Frustrating spins 1 on an offset stack of two triangles

All 6 sites have spin s = 1. H = Σ J Sᵢ·Sⱼ over 9 bonds:
J = 2 on 1–2, 1–3, 4–6, 5–6
J = −1 on 3–4
J = x on 2–3, 2–4, 3–5, 4–5
As x rises from 0, bound the first point x* at which the ground state's total spin changes.

Bounds are rounded outwards (lower ones down, upper ones up), and the intercepts and slopes of the states' lines are rounded up. Percentages come from the printed bounds.

Write H = A + xB. For x ≤ 0, Lieb–Mattis applies to the sublattices {1,6} and {2,3,4,5}, of spins 2×1 = 2 and 4×1 = 4, so S = 2. Let E be the lowest energy with S = 2, and F that of the other 6 sectors. Certified diagonalization (<0.1 s) gives, at x = 0:
S | multiplets | energy ≥ | slope ⟨B⟩ ≤
0 | 15 | −11.137 | −0.610
1 | 36 | −11.894 | 1.047
2 | 40 | −12.684 | 3.375
3 | 29 | −8.887 | 3.757
4 | 15 | −4.786 | 3.571
5 | 5 | 0.999 | 4.001
The one sector left out has energy ≥ 6.999.

Split B into solvable pieces, with S(…) summing spins:
  S(2,5)·S(3,4) ≥ −2×(2 + 1) = −6
So B ≥ −6. By Weyl, F ≥ −11.894 − 6x while E's state at x = 0 gives E ≤ −12.683 + 3.375x, so x* ≥ 0.789/9.375 ≥ 0.0841.

E and F are concave, so they lie above their chords and below their states' lines ⟨A⟩ + x⟨B⟩. The spin holds while one of E's lines is under F's chords, and has changed once one of F's lines is under E's chords. A coarse scan first finds the spin changed at x = 0.5, so start there.
x = 0.5: E ≥ −11.082 with line −12.569 + 2.976x, and F ≥ −11.623 (S = 0) with line −10.915 − 1.414x.
  −12.683 + 3.375x minus F's chord is −0.789 at 0 and 0.6275 at 0.5, so x* ≥ 0.5×0.789/1.4165 ≥ 0.278.
  S = 1's line from x = 0, −11.893 + 1.047x, minus E's chord is 0.791 at 0 and −0.2875 at 0.5, so x* ≤ 0.5×0.791/1.0785 ≤ 0.367.
x = 0.3: E ≥ −11.699 with line −12.651 + 3.178x, and F ≥ −11.618 (S = 1) with line −11.848 + 0.772x.
  [0, 0.3] is safe: at worst, at 0.3, −11.697 < −11.618.
  −12.651 + 3.178x minus F's chord is −0.0796 at 0.3 and 0.561 at 0.5, so x* ≥ 0.3 + 0.2×0.0796/0.6406 ≥ 0.324.
  −11.848 + 0.772x minus E's chord is 0.0826 at 0.3 and −0.38 at 0.5, so x* ≤ 0.3 + 0.2×0.0826/0.4626 ≤ 0.336.
x = 0.34: E ≥ −11.5718 with line −12.6404 + 3.1431x, and F ≥ −11.5877 (S = 1) with line −11.8333 + 0.7229x.
  −12.6404 + 3.1431x minus F's chord is −0.07947 at 0.3 and 0.015954 at 0.34, so x* ≥ 0.3 + 0.04×0.07947/0.095424 ≥ 0.3333.
  −11.8333 + 0.7229x minus E's chord is 0.08257 at 0.3 and −0.015714 at 0.34, so x* ≤ 0.3 + 0.04×0.08257/0.098284 ≤ 0.3337.

So 0.3333 ≤ x* ≤ 0.3337. The width is 0.12% of the lower end, and Weyl's bound reached 25% of that end. To first order in x, S = 1 would cross at (−11.894 + 12.684)/(3.375 − 1.047) ≈ 0.339. Classical spins start to cant near 0.293. Further diagonalization finds a ground state with S = 1 at x = 0.335; S = 0 at x = 0.5, 1, 1.5, 2, 3, 5 and 10.